Casimir bounds for Fe₇Mn₄ as a ring of 11

Sites 1, 2, 3, 4, 6, 9, 11 are Fe³⁺ (s = 5/2); sites 5, 7, 8, 10 are Mn³⁺ (s = 2). H = Σ J Sᵢ·Sⱼ over 11 bonds (model values, cm⁻¹):
J = 40 on 1–2, 1–11, 2–3, 3–4
J = 20 on 5–6, 9–10
J = 10 on 4–5, 6–7, 8–9, 10–11
J = 6 on 7–8
Bound E₀, the lowest of its 1.7×10⁸ energies, by splitting H into solvable pieces.

Bounds are rounded outwards (lower ones down, upper ones up). Gaps, the slack and its shares come from the printed numbers.

If H is a sum of pieces, E₀ is at least the sum of their lowest eigenvalues. S(A) sums the spins on the sites A, so S(A)² = Σ s(s+1) + 2Σ Sᵢ·Sⱼ. Two such spins of sizes a and b, coupled to c (written a ⊗ b → c), have S(A)·S(B) = [c(c+1) − a(a+1) − b(b+1)]/2. Images are under (1 3)(4 11)(5 10)(6 9)(7 8).

Minimizing each bond, E₀ ≥ −4×40×(5/2)×(5/2 + 1) − 4×10×2×(5/2 + 1) − 2×20×2×(5/2 + 1) − 6×2×(2 + 1) = −1996. That would need S₁·S(2,11) = −2×8.75 = −17.5, below its minimum −15.

A star is a site with some of its neighbours. A linear program shares the couplings among stars:
  40 S₁·S(2,11) ≥ −40×(5/2)×(5 + 1) = −600; likewise S₃·S(2,4)
  10 S₅·S(4,6) ≥ −10×2×(5 + 1) = −120; likewise S₁₀·S(9,11)
  7 S₆·S(5,7) ≥ −7×(5/2)×(4 + 1) = −87.5; likewise S₉·S(8,10)
  3 S₇·S(6,8) ≥ −3×2×(9/2 + 1) = −33; likewise S₈·S(7,9)
  3 S₅·S₆ ≥ −3×2×(5/2 + 1) = −21; likewise S₉·S₁₀
Pairs in several pieces get their full J: 10 + 7 + 3 = 20 on 5–6; 7 + 3 = 10 on 6–7; 2×3 = 6 on 7–8 (and pairs equivalent by symmetry). So E₀ ≥ −2×600 − 2×120 − 2×87.5 − 2×33 − 2×21 = −1723.

Any state's mean energy bounds E₀ from above. A collinear state with 2, 4, 6, 9, 11 down frustrates 7–8 and gives −4×250 − 2×100 − 4×50 + 24 = −1376. In a coupled state Sᵢ acts as gᵢS(A) (projection theorem), with g = 1 at first. Joining A to B adds the energy K times the product S(A)·S(B), where K = Σ J gᵢgⱼ over the bonds between them:
  Align S(2,11) to 5: g = 1/2.
  Align S(5,7) to 4: g = 1/2.
  Align S(8,10) to 4: g = 1/2.
  S(8,10) with S₉, 4 ⊗ 5/2 → 3/2: product (3.75 − 20 − 8.75)/2 = −12.5, K = 10×(1/2) + 20×(1/2) = 15, energy −187.5; g scales by (20 − 12.5)/3.75 = 2 and −1.
  S(5,7) with S₆, 4 ⊗ 5/2 → 3/2: product (3.75 − 20 − 8.75)/2 = −12.5, K = 20×(1/2) + 10×(1/2) = 15, energy −187.5; g scales by (20 − 12.5)/3.75 = 2 and −1.
  S(5,6,7) with S(8,9,10), 3/2 ⊗ 3/2 → 3: product (12 − 3.75 − 3.75)/2 = 2.25, K = 6, energy 13.5; g scales by 1/2 and 1/2.
  S₁ with S(2,11), 5/2 ⊗ 5 → 5/2: product (8.75 − 8.75 − 30)/2 = −15, K = 2×40×(1/2) = 40, energy −600; g scales by (8.75 − 15)/8.75 = −5/7 and 12/7.
  S(1,2,11) with S₄, 5/2 ⊗ 5/2 → 5: product (30 − 8.75 − 8.75)/2 = 6.25, K = 0, energy 0; g scales by 1/2 and 1/2.
  S(1,2,4,11) with S₃, 5 ⊗ 5/2 → 5/2: product (8.75 − 30 − 8.75)/2 = −15, K = 40×(3/7) + 40×(1/2) = 260/7, energy −3900/7; g scales by (30 − 15)/8.75 = 12/7 and −5/7.
  S(1,2,3,4,11) with S(5…10), 5/2 ⊗ 3 → 1/2: product (0.75 − 8.75 − 12)/2 = −10, K = 10×(1/2)×(6/7) + 10×(1/2)×(36/49) = 390/49, energy −3900/49.
So E₀ ≤ −2×187.5 + 13.5 − 600 − 3900/7 − 3900/49 < −1598.2, with S = 1/2.

method | certified E₀ | relative gap to −1646.4
11 bonds | ≥ −1996.0 | 21%
+ 11 stars | ≥ −1723.0 | 4.7%
+ mixtures of S(A)², S(B)², S(A)·S(B) on pairs, ≤ 6 connected sites, stars or bicliques (0.3 s) | ≥ −1723.0 | 4.7%
SDP, ⟨O†O⟩ ≥ 0 for O linear in the spins (30 moments, <0.1 s) | ≥ −1971.1 | 20%
SDP, O quadratic (820 moments, 0.7 s) | ≥ −1653.7 | 0.44%
collinear | ≤ −1376.0 | 16%
coupled | ≤ −1598.2 | 2.9%
matrix-product state (80 multiplets kept, S = 1/2, 1 s) | ≤ −1646.4 | 0

Uncertified ⟨Sᵢ·Sⱼ⟩, averaged over images, in the matrix-product state (coupled state in brackets): −7.10 (−6.96) on 1–2, −7.56 (−7.50) on 1–11, −4.75 (−3.98) on 4–5, −6.13 (−6.25) on 5–6, −5.99 (−6.25) on 6–7, −2.32 (2.25) on 7–8. The last split's slack, −1646.4 + 1723 = 76.6, divides among its pieces by how far their means in that state (from unrounded correlations) exceed their minima:
piece | mean | minimum | share with images
40 S₁·S(2,11) | −586.3 | −600 | 36%
10 S₅·S(4,6) | −108.8 | −120 | 29%
3 S₇·S(6,8) | −24.9 | −33 | 21%
7 S₆·S(5,7) | −84.8 | −87.5 | 7%
3 S₅·S₆ | −18.4 | −21 | 7%